The lowest band of a two-dimensional electron in a reversing magnetic field

H = −∂²/∂x² + (−i∂/∂y − A(x))² acts in the continuum plane. The field B = A′ is −2 for x < 0, 2 for 0 < x < 1, 0 for 1 < x < 2.5 and 1 for x > 2.5, and A(0) = 0. Enclose E, the bottom of the spectrum.

Bounds are rounded outwards (lower ones down, upper ones up), and the least values of G and the parabolas' minima are rounded down. Gaps come from the printed numbers.

Here A = −2x, 2x, 2 and x − 0.5 in turn. For ψ = e^(iky)f(x), the potential for f is (A − k)², with lowest level E(k). The commutator of the two velocities gives H ≥ B ≥ −2. Dropping the field altogether gives 0.

From above, take f = 9 + 16x − 4x² on −0.5 < x < 4.5, and 0 elsewhere.
x | ∫f² | ∫f′² | ∫Af² | ∫A²f²
−0.5 to 0 | 214/15 | 488/3 | 221/60 | 158/105
0 to 1 | 3863/15 | 448/3 | 4787/15 | 49036/105
1 to 2.5 | 4329/5 | 24 | 8658/5 | 17316/5
2.5 to 4.5 | 7936/15 | 992/3 | 6848/5 | 381952/105
The best k is ⟨A⟩ ≈ 2.05441, with energy 0.40000 + 4.54161 − 4.22060, so E ≤ 0.722.

At k = 2.1, for any continuous F, expanding ∫(f′ + Ff)² ≥ 0 bounds E(k) by the least of G = F′ − F² + (A − 2.1)².
x | F | G | least
below 0 | 0.24 + 0.8x | 5.1524 + 8.016x + 3.36x² | 0.371
0 to 0.25 | 0.24 − 2.08x | 2.2724 − 7.4016x − 0.3264x² | 0.401
0.25 to 0.5 | −0.12 − 0.64x | 3.7556 − 8.5536x + 3.5904x² | 0.376
0.5 to 0.75 | −0.52 + 0.16x | 4.2996 − 8.2336x + 3.9744x² | 0.360
0.75 to 1 | −0.73 + 0.44x | 4.3171 − 7.7576x + 3.8064x² | 0.365
1 to 1.25 | −0.73 + 0.44x | −0.0829 + 0.6424x − 0.1936x² | 0.365
1.25 to 1.5 | −0.68 + 0.4x | −0.0524 + 0.544x − 0.16x² | 0.377
1.5 to 1.75 | −0.62 + 0.36x | −0.0144 + 0.4464x − 0.1296x² | 0.363
1.75 to 2 | −0.62 + 0.36x | −0.0144 + 0.4464x − 0.1296x² | 0.360
2 to 2.25 | −0.7 + 0.4x | −0.08 + 0.56x − 0.16x² | 0.370
2.25 to 2.5 | −0.88 + 0.48x | −0.2844 + 0.8448x − 0.2304x² | 0.387
2.5 to 2.75 | −1.08 + 0.56x | 6.1536 − 3.9904x + 0.6864x² | 0.370
2.75 to 3 | −1.19 + 0.6x | 5.9439 − 3.772x + 0.64x² | 0.386
3 to 3.25 | −1.19 + 0.6x | 5.9439 − 3.772x + 0.64x² | 0.387
3.25 to 3.5 | −0.93 + 0.52x | 6.4151 − 4.2328x + 0.7296x² | 0.364
above 3.5 | −2.61 + x | 0.9479 + 0.02x | 1.017
So E(2.1) ≥ 0.360, against an uncertified estimate of 0.563.

Outside −4 ≤ k ≤ 6, |A − k| ≥ 4 for 0 ≤ x ≤ 2.5. Any zero of A − k then has 2.5 magnetic lengths of uniform field on each side. Cut out with Neumann ends, that oscillator starts above 0.98|B|, and the potential is higher everywhere else, so E(k) ≥ 0.98. In between, E(k) − k² is a minimum of functions linear in k, so it's concave and lies above its chords. Fine step potentials bound E(k) at each node:
k | E(k) ≥ | parabola below E back to the last node (rounded) | its minimum
−4 | 22.904 | – | –
1 | 0.932 | k² − 1.3944k + 1.3264 | 0.840 at 0.70
1.7 | 0.625 | k² − 3.1386k + 3.0706 | 0.607 at 1.57
2 | 0.564 | k² − 3.9033k + 4.3707 | 0.561 at 1.95
2.1 | 0.563 | k² − 4.1100k + 4.7840 | 0.560 at 2.06
2.3 | 0.592 | k² − 4.2550k + 5.0885 | 0.562 at 2.13
2.9 | 0.831 | k² − 4.8017k + 6.3458 | 0.581 at 2.40
4 | 0.996 | k² − 6.7500k + 11.9960 | 0.605 at 3.38
5 | 0.999 | k² − 8.9970k + 20.9840 | 0.747 at 4.50
6 | 0.999 | k² − 11.0000k + 30.9990 | 0.749 at 5.50
The weakest stretch, 2 to 2.1, gives E ≥ 0.560.

Finite elements at k = 2.058 give E ≤ 0.562342. Adding nodes where the bound is weakest, with each E(k) bounded to five places:
nodes | weakest k | lower | gap/max abs(B) | seconds
2 | 2.10 | −15 | 7.8 | 0.8
4 | 0.86 | −0.8 | 0.68 | 1
7 | 1.68 | 0.464 | 0.049 | 2
11 | 1.95 | 0.56182 | 2.6e-4 | 4
13 | 2.06 | 0.562253 | 4.5e-5 | 4
With 13 nodes, the parabolas stay above the unrounded upper bound outside [2, 2.07], so any minimizing k lies there.

At k = 2.058, ⟨x⟩ ≈ 1.98, ⟨(A − k)²⟩ ≈ 0.215 and E″ ≈ 1.1, and the regions hold 0.0161, 0.1094, 0.5959 and 0.2786 of the state (uncertified). The band dips at least 0.437 below the bulk Landau level 1.